Gap at charge neutrality of a Dirac cone in a centred rectangular superlattice with plane group cm

In the infinite plane, H = σ·p + U + mσz with p = −i∇ and

U = −0.8 C₁ + 0.4 C₂
m = 0.1
C₁ = cos x sin y
C₂ = sin 2y

The coordinates are the phases of the reciprocal basis vectors b₁ and b₂, the second anticlockwise of the first, and energies are in units of ħ|b₁| times the cone's velocity. Reciprocal vectors G = (h, j) have integer entries with h + j even, and |G|² = h² + 0.75j². Number the bands in order as …, −1, 1, …, continuing from the bare cones. Bound Δ = min E₁(k) − max E₋₁(k).

Bounds, including those on ‖W‖ and |k| below, are rounded outwards (lower ones down, upper ones up). Percentages and bounds on Δ come from the printed numbers.

Subdivision bounds the two entries of W = U + mσz: −0.94 ≤ 0.1 − 0.8 C₁ + 0.4 C₂ ≤ 1.14 and −1.14 ≤ −0.1 − 0.8 C₁ + 0.4 C₂ ≤ 0.94. So ‖W‖ ≤ 1.14.

H has no lowest level, so a truncated matrix A gives no bound by itself. In the window |E| < 0.75, and for |k| ≤ 0.875, an omitted wave keeps a margin d = |G| − 0.875 − 1.14 − 0.75. If every d is positive, the omitted block of H − E has an inverse between ±1/d, even while W is being switched on. So by the Schur complement, with N states kept, bands −1 and 1 lie between levels N/2 and N/2 + 1 of A − R and the same levels of A + R, where R = Σ W|p⟩⟨p|W/d over the omitted states. A bound counts only if it falls inside the window. Where a coarse search puts the edges:

states | least d | E₋₁ at (0, 0), in A | certified | E₁ at (0, 0), in A | certified
18 | (√7 − 0.875) − 1.89 ≈ −0.12 | −0.0768 | no bound | 0.0768 | no bound
46 | (√15.75 − 0.875) − 1.89 ≈ 1.20 | −0.07530 | [−0.07552, −0.07507] | 0.07530 | [0.07507, 0.07552]
82 | (√25.75 − 0.875) − 1.89 ≈ 2.31 | −0.07527 | [−0.07528, −0.07527] | 0.07527 | [0.07527, 0.07528]

In A, E₋₁ is too low with 18 or 46 states, and E₁ is too high with 18 or 46 states. The lattice's symmetries, with the spin turned to match and time reversed for each reflection, leave 1/2 of the zone, a quadrilateral with corners (7/8, 0), (1/8, 1), (−1/8, 1) and (−7/8, 0).

k | bare cones | E₋₁ | E₁
(0, 0) | 0, 0 | [−0.076, −0.075] | [0.075, 0.076]
(1/2, 1/2) | −0.66, 0.66 | [−0.551, −0.550] | [0.550, 0.551]
(0, 1) | −0.87, 0.87 | [−0.645, −0.644] | [0.644, 0.645]
(7/8, 0) | −0.88, 0.88 | [−0.610, −0.609] | [0.609, 0.610]
(1/8, 1) | −0.88, 0.88 | [−0.642, −0.641] | [0.641, 0.642]

A is affine in k. On a triangle, the top Ritz value of A + R in the centre's states up to band −1 is convex, and so greatest at a corner. Six triangles give E₋₁ ≤ −0.006:

corners | top Ritz value there
(−7/16, 0), (−1/2, 1/2), (−7/8, 0) | −0.361, −0.494, −0.596
(−1/16, 1/2), (−1/8, 1), (−1/2, 1/2) | −0.370, −0.561, −0.487
(0, 0), (−1/2, 1/2), (−7/16, 0) | −0.011, −0.527, −0.338
(0, 0), (−1/16, 1/2), (−1/2, 1/2) | −0.011, −0.348, −0.522
(7/8, 0), (−1/8, 1), (0, 0) | −0.330, −0.394, −0.006
(7/8, 0), (1/8, 1), (−1/8, 1) | −0.213, −0.574, −0.514

For E₁, add to A − R a large multiple of the projector on the centre's states up to band −1. By its rank, the least eigenvalue is still at most the level that bounds E₁. That is concave, and so least at a corner. Six triangles give E₁ ≥ 0.005:

corners | least eigenvalue there
(−7/16, 0), (−1/2, 1/2), (−7/8, 0) | 0.360, 0.494, 0.596
(−1/16, 1/2), (−1/8, 1), (−1/2, 1/2) | 0.370, 0.560, 0.486
(0, 0), (−1/2, 1/2), (−7/16, 0) | 0.011, 0.527, 0.337
(0, 0), (−1/16, 1/2), (−1/2, 1/2) | 0.011, 0.348, 0.522
(7/8, 0), (−1/8, 1), (0, 0) | 0.327, 0.390, 0.005
(7/8, 0), (1/8, 1), (−1/8, 1) | 0.209, 0.573, 0.513

Conversely, E₋₁ ≥ −0.075257 at about (0.002, 0), found by the bisection below, and E₁ ≤ 0.075257 there too, so Δ ≤ 0.150514. The slack is the distance to that, as a share of its size. Now bisect the worst cell repeatedly, each half keeping its parent's bound if that is better.

triangles | max E₋₁ ≤ | min E₁ ≥ | Δ ≥ | slack | time
6 + 6 | −0.006 | 0.005 | 0.011 | 93% | 0.2 s
24 + 24 | −0.045 | 0.045 | 0.090 | 40% | 0.8 s
100 + 100 | −0.075249 | 0.075249 | 0.150498 | 0.011% | 3.1 s

So 0.150498 ≤ Δ ≤ 0.150514. Discarding the cells whose bounds rule them out puts the maximum within 0.006 of (0.002, 0) and the minimum within 0.006 of (0.002, 0), up to symmetry.